Anisotropic chiral Rabi model: fourth level of a sector

A doublet (σz = ±1, σ₊ = σ₋† = |↑⟩⟨↓|) couples to untruncated oscillators a and b. In units of a's quantum,
H = a†a + 0.75b†b + 0.5σz + 0.8(aσ₊ + a†σ₋) + 0.4(b†σ₊ + bσ₋).
Enclose the fourth-lowest eigenvalue E among the states that H connects to |0,0,↓⟩ (no quanta in a, none in b).

Bounds are rounded outwards (lower ones down, upper ones up). Gaps come from the printed numbers.

aσ₊ annihilates |0,0,↓⟩, and b†σ₊ and a†σ₋ alternately generate |0,0,↓⟩, |0,1,↑⟩, |1,1,↓⟩, |1,2,↑⟩, |2,2,↓⟩, …. In this chain d(n) = ⟨n|H|n⟩ and β(n) = ⟨n−1|H|n⟩², counting sites from 0.
|j,j,↓⟩: d(2j) = j + 0.75j − 0.5 = 1.75j − 0.5, β(2j) = 0.64j.
|j,j+1,↑⟩: d(2j+1) = j + 0.75(j+1) + 0.5 = 1.75j + 1.25, β(2j+1) = 0.16(j+1).
Thus d = −0.5, 1.25, 1.25, 3, 3, 4.75, 4.75, 6.5, … and β = 0, 0.16, 0.64, 0.32, 1.28, 0.48, 1.92, 0.64, ….

For any weight q > 0, a link can lower the energy by at most qψ(n)² + (β/q)ψ(n−1)², by a completed square. So H ≥ diag R, with R(n) = d(n) − q(n) − β(n+1)/q(n+1) and q(0) = 0. For the tail, q(2j) = 0.64j and q(2j+1) = 0.5(j+1) give
R(2j) = 1.75j − 0.5 − 0.64j − 0.32 = 1.11j − 0.82,
R(2j+1) = 1.75j + 1.25 − 0.5(j+1) − 1 = 1.25j − 0.25.
Beyond site 8, R(n) ≥ R(10) = 4.73 ≥ x = 2.185, so there the pivots of H − x, eliminated inwards by p(n) = d(n) − x − β(n+1)/p(n+1), are at least q(n). From q(9) = 2.5, rounding down:
p(8): 4.315 − 0.8/2.5 → 3.995
p(7): 4.315 − 2.56/3.995 → 3.674
p(6): 2.565 − 0.64/3.674 → 2.39
p(5): 2.565 − 1.92/2.39 → 1.761
p(4): 0.815 − 0.48/1.761 → 0.542
p(3): 0.815 − 1.28/0.542 → −1.547
p(2): −0.935 + 0.32/1.547 → −0.729
p(1): −0.935 + 0.64/0.729 → −0.058
p(0): −2.685 + 0.16/0.058 → 0.073
With three negative pivots, Sylvester's law of inertia allows at most three levels below x, so E ≥ 2.185.

Cutting the chain after site 8 can only raise each level (Ritz). At x = 2.187, rounding up:
p(8): 4.313 → 4.313
p(7): 4.313 − 2.56/4.313 → 3.72
p(6): 2.563 − 0.64/3.72 → 2.391
p(5): 2.563 − 1.92/2.391 → 1.76
p(4): 0.813 − 0.48/1.76 → 0.541
p(3): 0.813 − 1.28/0.541 → −1.552
p(2): −0.937 + 0.32/1.552 → −0.73
p(1): −0.937 + 0.64/0.73 → −0.06
p(0): −2.687 + 0.16/0.06 → −0.02
Four are negative, so E < 2.187.

Likewise, with more digits and enough sites to converge, for levels 1 to 5:
level | uncoupled | lower | upper
1 | −0.5 | −0.6072 | −0.6071
2 | 1.25 | 0.4398 | 0.4399
3 | 1.25 | 1.6620 | 1.6621
4 | 3 | 2.1862 | 2.1863
5 | 3 | 3.2228 | 3.2229
Levels 3 and 4 stay at least 0.524 apart.

Levels 3 to 5 have the mean spacing D ≈ 0.780. Each row is a separate certificate, whose pivots keep more digits than the worked ones.
last site kept | lower (pivots) | upper (chain cut there) | gap/D | time
3 | 1.40 (tail) | 3.20 | 2.3 | 2 ms
4 | 2.175 | 2.255 | 0.10 | 3 ms
5 | 2.178 | 2.206 | 0.036 | 3 ms
7 | 2.18601 | 2.18653 | 6.7e-4 | 4 ms
8 | 2.186234 | 2.186260 | 3.3e-5 | 4 ms
10 | 2.186248872 | 2.186248933 | 7.8e-8 | 3 ms
(tail): set by the least R further out.

The uncertified eigenvector's largest weights are 37% on |1,1,↓⟩, 31% on |0,1,↑⟩ and 22% on |2,2,↓⟩, with ⟨a†a⟩ ≈ 0.957, ⟨b†b⟩ ≈ 1.35 and ⟨σz⟩ ≈ −0.213.